A moment bootstrap for the attractive Hubbard model on the honeycomb lattice at n = 1

Spin-½ electrons move on an infinite two-dimensional lattice with sites A and B in each cell. Each cell's bonds, with the far end's cell offset in brackets, are A–B, B–A(1,0), B–A(0,1). Each site has three bonds.

  H = −Σ_bonds t T_ij + Σ_sites (U/2) q_i²,

with T_ij = Σ_σ (c†_iσ c_jσ + h.c.) and q_i = n_i − 1. Here t = 1 and U = −1. There is n = 1 electron per site, and e is the ground-state energy per site. Which families of operators raise the lower bound on e most?

Bounds on e are rounded outwards (lower ones down, upper ones up). Gaps and percentages come from the rounded bounds.

For any operators O_a, the matrix ⟨O_a† O_b⟩ is positive semidefinite. The expectation values (moments) of a ground state averaged over the symmetries of H, particle–hole included, obey this. So the least energy of all symmetric moments that do, and that have the given density, is a lower bound, which a sum of squares certifies. Sites are named by position, so B10 is site B of cell (1,0). The equation of motion
  [c↑(A11), H] = −[c↑(B01) + c↑(B10) + c↑(B11)] − (n↓(A11) − ½) c↑(A11)
suggests which O to try.

Positive density matrices on single bonds, kept throughout, give e ≥ −3.26040. At that optimum the amplitudes g = ⟨c†_i↑ c_j↑⟩ around a site have Σg² = 3 × 0.4983² ≈ 0.745, above Pauli's limit ⟨n↑⟩(1 − ⟨n↑⟩) = 0.500 × 0.500 ≈ 0.250. Operators are taken from windows: those of radius 0 to 3, counted in bonds, around the sites A00 B00 A01 hold 3, 8, 17 and 28 sites. Taking as O every c_i and c†_i in the largest window gives −2.05034. That optimum has Σg² = 3 × 0.2647² ≈ 0.210. The site is empty, spin up, spin down or doubly occupied with probabilities 0.462, 0.038, 0.038 and 0.462, for which Cauchy–Schwarz allows 0.038(√0.462 + √0.462)² ≈ 0.070, so no state has these moments. Adding b_iσ = (2n_i,−σ − 1)c_iσ gives −1.86158. With windows of radius 0, 1, 2 and 3 this bound is −2.38601, −1.91104, −1.87550 and −1.86158.

Upper bounds come from trial states. Uncorrelated sites, filled at random so as to minimize just the on-site terms, have energy −0.5. A Hartree–Fock state with no appreciable local spins and about equal densities on all sites gives e ≤ −1.82446. Separate strips holding 11/12 of the bonds, in matrix-product states of bond dimension 50, give e ≤ −1.60039. A gap is the distance from a lower bound to −1.82446, relative to the energy −0.5 + 1.82446 = 1.32446 gained over the uncorrelated sites.

Each round now tries every remaining family and keeps the best. One-site operators fill the window of radius 3, and the others that of radius 2, which has 19 bonds. Here a pair i, j is a bond; a triple i, j, k is any three connected sites; l is two bonds from i; S is the spin. Adjoints and all spin components are included. The 4-site ρ is the density matrix of the sites A00 B00 A01 A10. A ground state also has ⟨[H, O]⟩ = 0, which is tried for number-conserving O of low degree whose equation needs no new moments. Trials above a size limit were skipped. Each entry is the rise of the rounded lower bound, in percent of the distance 0.03712 from −1.86158 to the upper bound, and 0 stands for anything under 0.05.
family | new moments at first | round 1 | round 2 | round 3 | round 4 | round 5 | round 6
{n_i, n_i², S_i, c†_i c_j} | 125 | 0 | 0 | 0 | 0 | 0 | 0
{c_i c_i, c_i c_j} | 45 | 0 | 0 | 0 | 0 | 0 | 0.1
q_i c_j | 62 | 6.8 | 3.0 | kept | kept | kept | kept
S_i c_j | 84 | 9.7 | kept | kept | kept | kept | kept
c†_i c_j c_j | 62 | 2.4 | 0.8 | 3.6 | kept | kept | kept
q_i b_j | 62 | 4.0 | 1.8 | 2.5 | 1.1 | 0.7 | kept
q_i q_j c_k | 267 | 0 | 0 | 0.9 | 0 | 0 | not tried
c_i c_j c_k | 85 | 0 | 0 | 0 | 0 | 0 | 0
q_i c_l | 128 | 1.9 | 2.1 | 2.5 | 1.9 | 0.6 | not tried
4-site ρ | 105 | 2.3 | 1.9 | 0.6 | 1.1 | 0.7 | 0.4
⟨[H, O]⟩ = 0 | 0 | 0.2 | 0.2 | 0.2 | 3.1 | kept | kept
Once c†_i c_j c_j is in, the gain from ⟨[H, O]⟩ = 0 grows from 0.2% to 3.1%. Once q_i c_j is in, the gain from c†_i c_j c_j grows from 0.8% to 3.6%.

In the ladder each row adds to those above it. The last columns are some uncertified means at one optimum. Sums and limits use their unrounded values.
added | moments | largest matrix | seconds for this solve alone | lower bound | gap | q_i² | T_ij | S_i·S_j | Σg² | its Cauchy–Schwarz limit
bonds only | 7 | 4 | <0.1 | −3.26040 | 108% | 0.542 | 1.993 | −0.344 | 0.745 | 0.248
c_i | 16 | 28 | <0.1 | −2.05034 | 17% | 0.924 | 1.059 | −0.057 | 0.210 | 0.070
b_i | 37 | 56 | <0.1 | −1.86158 | 2.8% | 0.592 | 1.044 | −0.179 | 0.204 | 0.242
S_i c_j | 121 | 94 | 0.2 | −1.85798 | 2.5% | 0.579 | 1.046 | −0.084 | 0.205 | 0.244
q_i c_j | 215 | 132 | 0.3 | −1.85687 | 2.4% | 0.574 | 1.047 | −0.086 | 0.205 | 0.245
c†_i c_j c_j | 341 | 170 | 0.8 | −1.85553 | 2.3% | 0.568 | 1.048 | −0.087 | 0.206 | 0.245
⟨[H, O]⟩ = 0 | 341 | 170 | 1 | −1.85438 | 2.3% | 0.562 | 1.049 | −0.089 | 0.206 | 0.246
q_i b_j | 498 | 208 | 2 | −1.85412 | 2.2% | 0.559 | 1.050 | −0.089 | 0.207 | 0.246
4-site ρ | 588 | 208 | 3 | −1.85399 | 2.2% | 0.559 | 1.050 | −0.090 | 0.207 | 0.247
all the others at once | 1858 | 357 | 18 | −1.85359 | 2.2% | 0.558 | 1.050 | −0.090 | 0.207 | 0.247
A spin with three neighbours has Σ_j S_i·S_j ≥ −1.25. In the row 'b_i', a site holds a spin with probability 0.408, which allows −0.510, yet the sum is −0.537. The later rows respect this to 0.01.

From the bound −1.85399 after round 6, leaving out c_i costs 0.14069; b_i costs 0.01613; q_i c_j costs 0.00196; c†_i c_j c_j costs 0.00181; S_i c_j costs 0.00140; ⟨[H, O]⟩ = 0 costs 0.00101; q_i b_j costs 0.00014; 4-site ρ costs 0.00013.

The gap 0.02913 of the best bound splits among the terms of H by the difference of their uncertified means:
term | coefficient per site | mean in the bound | in the best trial state | part of the gap
q_i² | −0.5 | 0.558 | 0.500 | 0.029
T_ij | −1.5 | 1.0496 | 1.0497 | −0.0002

Result: −1.85359 ≤ e ≤ −1.82446, a gap of 2.2%.